Choosing moments to bound the energy of a ring of 15 sites in the Hubbard model

The 15 sites have one orbital each, and the 15 bonds are 1–2–…–15 and 1–15. The Hamiltonian is H = −t Σ hᵢⱼ + U Σ nᵢ↑nᵢ↓, where hᵢⱼ = Σσ (c†ᵢσ cⱼσ + h.c.) hops along a bond. Here t = −1 and U = 2, so energies are in units of |t|.

E₀ is the lowest energy of this finite lattice model with eight electrons. Which of eight families of constraints raise a lower bound on it most cheaply?

Bounds are rounded outwards (lower ones down, upper ones up). Unless stated otherwise, gaps and percentages come from the printed numbers.

The one-electron levels are −1.956 (twice), −1.618 (twice), −1 (twice), −0.209 (twice), 0.618 (twice), 1.338 (twice), 1.827 (twice) and 2, so eight free electrons close a shell below a gap of 0.618, at a total of −14.30. With the interaction, the best determinant found gives E₀ ≤ −12.16398, and a matrix-product state of bond dimension 200 gives E₀ ≤ −12.69419. Their difference, 0.53021, serves as the correlation energy.

A ground state makes the matrix ⟨A†B⟩ positive semidefinite for A, B in any list of operators, and has ⟨A†(Σnᵢ − 8)⟩ = 0, so the least ⟨H⟩ under these conditions is a lower bound. The first list has 1, cᵢσ, nᵢ, nᵢ↑nᵢ↓, cᵢ↑cᵢ↓, the spins Sᵢ and their adjoints. Averaging over spin rotations and the 30 permutations of the sites that preserve H leaves 44 unknown moments, and the bound is −14.29732, which up to rounding is no better than dropping the interaction.

At site 1 the equations of motion are
  [c₁↑, H] = c₂↑ + c₁₅↑ + 2n₁↓c₁↑,
  [n₁↓c₁↑, H] = 2n₁↓c₁↑ + (n₁↓c₂↑ − S⁻₁c₂↓ + c†₂↓c₁↑c₁↓) + (n₁↓c₁₅↑ − S⁻₁c₁₅↓ + c†₁₅↓c₁↑c₁↓).
They suggest some of these eight candidates, each taken together with adjoints, spin-rotated images and i ↔ j:
- Hubbard operators: nᵢ↓cᵢ↑ on the 15 sites
- bond hops: c†ᵢσ cⱼσ′ on the 15 bonds
- spin-dressed electrons: Sᶻᵢcⱼ↑ + S⁻ᵢcⱼ↓ on the 15 bonds
- charge-dressed electrons: nᵢcⱼ↑ on the 15 bonds
- exchange operators: Sᵢ·Sⱼ on the 15 bonds
- distant spin dressings: Sᶻᵢcₖ↑ + S⁻ᵢcₖ↓ on the 15 pairs i, k two bonds apart
- three-site operators: the spin-½ parts of c†cc, one factor per site, on the 15 connected triples
- stationarity conditions: ⟨[H, A†B]⟩ = 0, true of any eigenstate, for A and B of the form cᵢ↑ or nᵢ↓cᵢ↑

Each round tries every candidate left. The table gives the share of the remaining gap that it closes, and in brackets the moments that it adds. Of those that close at least 2% and a third of the round's largest share, the best per added moment is kept. A row ends when its family is kept. We stop after six rounds. Figures for sets whose bounds aren't printed use unrounded values.

candidate | round 1 | round 2 | round 3 | round 4 | round 5 | round 6
Hubbard operators | 61% (14)
bond hops | 68% (49) | 36% (48) | 1% (46) | 1% (44) | 11% (32)
spin-dressed electrons | 0% (36) | 69% (47)
charge-dressed electrons | 0% (36) | 53% (47) | 12% (71) | 10% (94) | 33% (154) | 25% (153)
exchange operators | 0% (21) | 0% (21) | 0% (21) | 0% (20) | 0% (20) | 0.4% (25)
distant spin dressings | 0% (36) | 13% (47) | 23% (72)
three-site operators | 0% (183) | 29% (221) | 30% (296) | 32% (367)
stationarity conditions | 0% (7) | 0% (7) | 0% (7) | 0% (7) | 3% (5) | 1% (5)

round | added | moments | largest block | seconds for the kept set | E₀ ≥ | gap/correlation energy
1 | Hubbard operators | 58 | 16 | 0.06 | −13.31683 | 117%
2 | spin-dressed electrons | 105 | 31 | 0.1 | −12.88860 | 37%
3 | distant spin dressings | 177 | 46 | 0.3 | −12.84350 | 28%
4 | three-site operators | 544 | 91 | 3.7 | −12.79619 | 19%
5 | bond hops | 576 | 91 | 3.6 | −12.78544 | 17%
6 | charge-dressed electrons | 729 | 106 | 7.0 | −12.76230 | 13%

The spin-dressed electrons work together with the Hubbard operators: they raise the bound by under 0.001 in round 1, but by 0.42823 in round 2. Once the Hubbard operators are in, the gain from bond hops falls from 1.085 to 0.226. Leaving one family out of the final set multiplies its gap by 3.1 (Hubbard operators), 1.61 (spin-dressed electrons), 1.23 (distant spin dressings), 1.96 (three-site operators), 1.01 (bond hops) and 1.34 (charge-dressed electrons).

Here are some uncertified moments of the optima found, beside the symmetry-averaged trial state's. Spin correlations are left out where the energy needn't fix them yet.

moment | round 1 | round 2 | round 6 | trial state
⟨n₁↑n₁↓⟩ | 0.014 | 0.030 | 0.036 | 0.039
⟨h₁₂⟩ | −0.916 | −0.920 | −0.922 | −0.924
⟨S₁·S₂⟩ | – | −0.090 | −0.090 | −0.094

With the multipliers checked in interval arithmetic, the families kept give −12.76230 ≤ E₀ ≤ −12.69419. For other values of U, here is the bracket with the first list and Hubbard operators, and the share of it that one more family closes.

U | −8 | −2 | 1 | 4 | 8 | 16
E₀ ≤ | −35.516 | −17.232 | −13.375 | −11.798 | −10.930 | −10.313
E₀ ≥ | −36.409 | −17.936 | −13.596 | −13.053 | −12.865 | −12.750
bond hops | 0% | 17% | 18% | 38% | 37% | 38%
spin-dressed electrons | 38% | 46% | 69% | 65% | 62% | 58%
charge-dressed electrons | 66% | 54% | 56% | 46% | 40% | 37%
exchange operators | 0% | 0% | 0% | 0% | 0% | 0%
distant spin dressings | 3% | 3% | 10% | 9% | 6% | 4%
three-site operators | 3% | 6% | 26% | 25% | 20% | 16%
stationarity conditions | 0% | 0% | 0% | 0% | 0% | 0%